Frustrating spins 3/2 on a pair of butterflies sharing a wing tip

All 7 sites have spin s = 3/2. H = Σ J Sᵢ·Sⱼ over 10 bonds:
J = 3 on 1–2, 5–6
J = 1 on 1–3, 2–4, 4–5, 6–7
J = x on 1–4, 2–3, 4–6, 5–7
As x rises from 0, bound the first point x* at which the ground state's total spin changes.

Bounds are rounded outwards (lower ones down, upper ones up), and the intercepts and slopes of the states' lines are rounded up. Percentages come from the printed bounds.

Write H = A + xB. For x ≤ 0, Lieb–Mattis applies to the sublattices {1,4,6} and {2,3,5,7}, of spins 3×3/2 = 9/2 and 4×3/2 = 6, so S = 3/2. Let E be the lowest energy with S = 3/2, and F that of the other 10 sectors. Certified diagonalization (0.2 s) gives, at x = 0:
S | multiplets | energy ≥ | slope ⟨B⟩ ≤
1/2 | 210 | −29.032 | 7.268
3/2 | 364 | −29.544 | 8.015
5/2 | 426 | −28.490 | 7.076
7/2 | 400 | −26.836 | 5.918
9/2 | 315 | −24.459 | 4.379
The 6 sectors left out have energy ≥ −19.949.

Split B into solvable pieces, with S(…) summing spins:
  S₄·S(1,6) ≥ −(3/2)×(3 + 1) = −6
  S₂·S₃ ≥ −(3/2)×(3/2 + 1) = −3.75; likewise S₅·S₇
So B ≥ −6 − 2×3.75 = −13.5. By Weyl, F ≥ −29.032 − 13.5x while E's state at x = 0 gives E ≤ −29.543 + 8.015x, so x* ≥ 0.511/21.515 ≥ 0.0237.

E and F are concave, so they lie above their chords and below their states' lines ⟨A⟩ + x⟨B⟩. The spin holds while one of E's lines is under F's chords, and has changed once one of F's lines is under E's chords. A coarse scan first finds the spin changed at x = 1, so start there.
x = 1: E ≥ −23.819 with line −20.159 − 3.659x, and F ≥ −24.373 (S = 5/2) with line −20.436 − 3.936x.
  −29.543 + 8.015x minus F's chord is −0.511 at 0 and 2.845 at 1, so x* ≥ 1×0.511/3.356 ≥ 0.15.
  −20.436 − 3.936x minus E's chord is 9.108 at 0 and −0.553 at 1, so x* ≤ 1×9.108/9.661 ≤ 0.95.
x = 0.5: E ≥ −25.683 with line −29.332 + 7.3x, and F ≥ −25.563 (S = 1/2) with line −28.82 + 6.516x.
  [0, 0.5] is safe: at worst, at 0.5, −25.682 < −25.563.
  −29.332 + 7.3x minus F's chord is −0.119 at 0.5 and 2.341 at 1, so x* ≥ 0.5 + 0.5×0.119/2.46 ≥ 0.52.
  −20.436 − 3.936x minus E's chord is 3.279 at 0.5 and −0.553 at 1, so x* ≤ 0.5 + 0.5×3.279/3.832 ≤ 0.93.
x = 0.7: E ≥ −24.379 with line −27.124 + 3.922x, and F ≥ −24.393 (S = 5/2) with line −26.827 + 3.48x.
  −29.332 + 7.3x minus F's chord is −0.119 at 0.5 and 0.171 at 0.7, so x* ≥ 0.5 + 0.2×0.119/0.29 ≥ 0.58.
  −26.827 + 3.48x minus E's chord is 0.596 at 0.5 and −0.012 at 0.7, so x* ≤ 0.5 + 0.2×0.596/0.608 ≤ 0.70.
x = 0.65: E ≥ −24.622 with line −29.041 + 6.8x, and F ≥ −24.616 (S = 1/2) with line −28.557 + 6.065x.
  [0.5, 0.65] is safe: at worst, at 0.65, −24.621 < −24.616.
  −29.041 + 6.8x minus F's chord is −0.005 at 0.65 and 0.112 at 0.7, so x* ≥ 0.65 + 0.05×0.005/0.117 ≥ 0.652.
  −26.827 + 3.48x minus E's chord is 0.057 at 0.65 and −0.012 at 0.7, so x* ≤ 0.65 + 0.05×0.057/0.069 ≤ 0.692.
x = 0.67: E ≥ −24.4999 with line −27.2763 + 4.144x, and F ≥ −24.5029 (S = 5/2) with line −27.1095 + 3.8907x.
  −29.041 + 6.8x minus F's chord is −0.005 at 0.65 and 0.0179 at 0.67, so x* ≥ 0.65 + 0.02×0.005/0.0229 ≥ 0.654.
  −27.1095 + 3.8907x minus E's chord is 0.041455 at 0.65 and −0.002831 at 0.67, so x* ≤ 0.65 + 0.02×0.041455/0.044286 ≤ 0.669.
x = 0.66: E ≥ −24.554 with line −29.0103 + 6.7522x, and F ≥ −24.5552 (S = 1/2) with line −28.5298 + 6.0223x.
  −29.0103 + 6.7522x minus F's chord is −0.00537 at 0.65 and 0.001352 at 0.66, so x* ≥ 0.65 + 0.01×0.00537/0.006722 ≥ 0.6579.
  −28.5298 + 6.0223x minus E's chord is 0.006695 at 0.65 and −0.001082 at 0.66, so x* ≤ 0.65 + 0.01×0.006695/0.007777 ≤ 0.6587.

So 0.6579 ≤ x* ≤ 0.6587. The width is 0.12% of the lower end, and Weyl's bound reached 3.6% of that end. To first order in x, S = 1/2 would cross at (−29.032 + 29.544)/(8.015 − 7.268) ≈ 0.685. Classical spins start to cant near 0.600. Further diagonalization finds a ground state with S = 1/2 at x = 0.66; S = 5/2 at x = 1 and 1.5; S = 3/2 at x = 2, 3, 5 and 10.